The form factor and kinetic energy of the relative motion of two trapped electrons, for l = 1

One particle moves in the 3D continuum with H = −½∇² + V, where V = 1/(2r) + r²/2. Its lowest state with angular momentum l = 1 is ψ, with energy E₀. Enclose the form factor F = ⟨sin(qr)/(qr)⟩ at q = 1 and the kinetic energy ⟨T⟩, using trial functions that are r exp(−κr) times a polynomial of n terms. Bounds are rounded outwards. Widths are taken from the printed bounds; other table entries, intermediate steps and diagnostics use unrounded values.

The bound τ is rounded up, except where it multiplies another number. The table's energies E and the margin after “within” are rounded up too.

Dropping the repulsion leaves an oscillator, so the second l = 1 level is at least β = 9/2.

Take the radial trial function φ = g = r exp(−3r/2). Averages over the density g²r² are [rᵏ] = (k + 4)!/(24×3ᵏ). Hφ = hg, with h = 7/(2r) − 9/8 + r²/2. So E = [h] = 21/8 − 9/8 + 5/3 = 19/6 ≈ 3.1667, and [h²] = 147/16 − 189/32 + 81/64 + 35/6 − 15/4 + 140/27 = 20417/1728 ≈ 11.8154, which before rounding leaves the variance σ² ≈ 1.7876. By Temple and Eckart, φ's angle to ψ has tan θ ≤ τ = σ/(β − E) = 1.3370/1.3333 ≈ 1.003.

Expanding ⟨ψ|A|φ⟩ about either state shows that their means differ by at most τ(Δ + Δ_ψ), where Δ and Δ_ψ are the standard deviations of A in φ and ψ. For A = sin(r)/(r), φ has ⟨A⟩ = 729/1250 = 0.5832 and ⟨A²⟩ = 915/2197, so Δ = 0.2763. The gap limits ψ's spread: Aψ's excited part has the energy ½⟨A′²⟩, so Δ_ψ² ≤ ⟨A′²⟩/(2(β − E)) ≤ 0.3062², as |A′| ≤ 1/2. So ⟨A⟩ ≤ 0.5832 + 1.003×(0.2763 + 0.3062) ≈ 1.168, and likewise ⟨A⟩ ≥ −0.000920. Trivially, also ⟨A⟩ ≤ 1.

Take A = T. As V ≥ 0, the kinetic energy obeys T ≤ H. The error δ = φ − ψ cos θ has ‖δ‖² ≤ τ²/(1 + τ²) = 0.5014 and, by Temple, ⟨δ|H − E₀|δ⟩ = E − E₀ ≤ σ²/(β − E) = 1.341. So ⟨δ|T|δ⟩ ≤ (1.34 + 0.501×3.167) ≈ 2.93. In φ, ⟨A⟩ = 9/8 = 1.125, and since √⟨A⟩ is a norm, cos θ √⟨A⟩ in ψ is within 1.72 of 1.061. That gives [0.0, 15.5].

Each row takes the round κ with the least τ, in a range set by a numerical estimate of ⟨r⟩, with round coefficients up to n = 2 and Ritz vectors beyond, all evaluated in exact rationals. The times leave out the search:
n | κ | ms | E | σ | τ | F in φ | in ψ | ⟨T⟩ in φ | in ψ
1 | 3/2 | 0.3 | 3.16667 | 1.34 | 1.01 | 0.5832 | [−0.01, 1.00] | 1.125 | [0.0, 15.5]
2 | 9/4 | 0.5 | 2.95286 | 0.646 | 0.418 | 0.6389 | [0.426, 0.852] | 1.233 | [0.07, 4.48]
3 | 8/3 | 1 | 2.90378 | 0.422 | 0.265 | 0.6125 | [0.480, 0.745] | 1.110 | [0.25, 2.75]
4 | 10/3 | 2 | 2.87628 | 0.216 | 0.134 | 0.6223 | [0.558, 0.687] | 1.144 | [0.62, 1.86]
6 | 10/3 | 2 | 2.86793 | 0.0709 | 0.0435 | 0.6262 | [0.605, 0.647] | 1.163 | [0.97, 1.38]
8 | 10/3 | 4 | 2.86760 | 0.0192 | 0.0118 | 0.6264 | [0.620, 0.632] | 1.164 | [1.11, 1.22]
12 | 7/2 | 9 | 2.86757 | 0.00148 | 0.000908 | 0.62639 | [0.62596, 0.62682] | 1.1643 | [1.1601, 1.1685]

The last intervals are 0.14% and 0.72% of their middles wide. Finite differences (uncertified) give F = 0.6264 and ⟨T⟩ = 1.164, and the rest of the spectrum from 4.83, so β keeps 83% of the gap. The worked φ's true tan θ is 0.26, against 1.1. For F, the true Δ_ψ is 0.191, against the last row's bound of 0.277.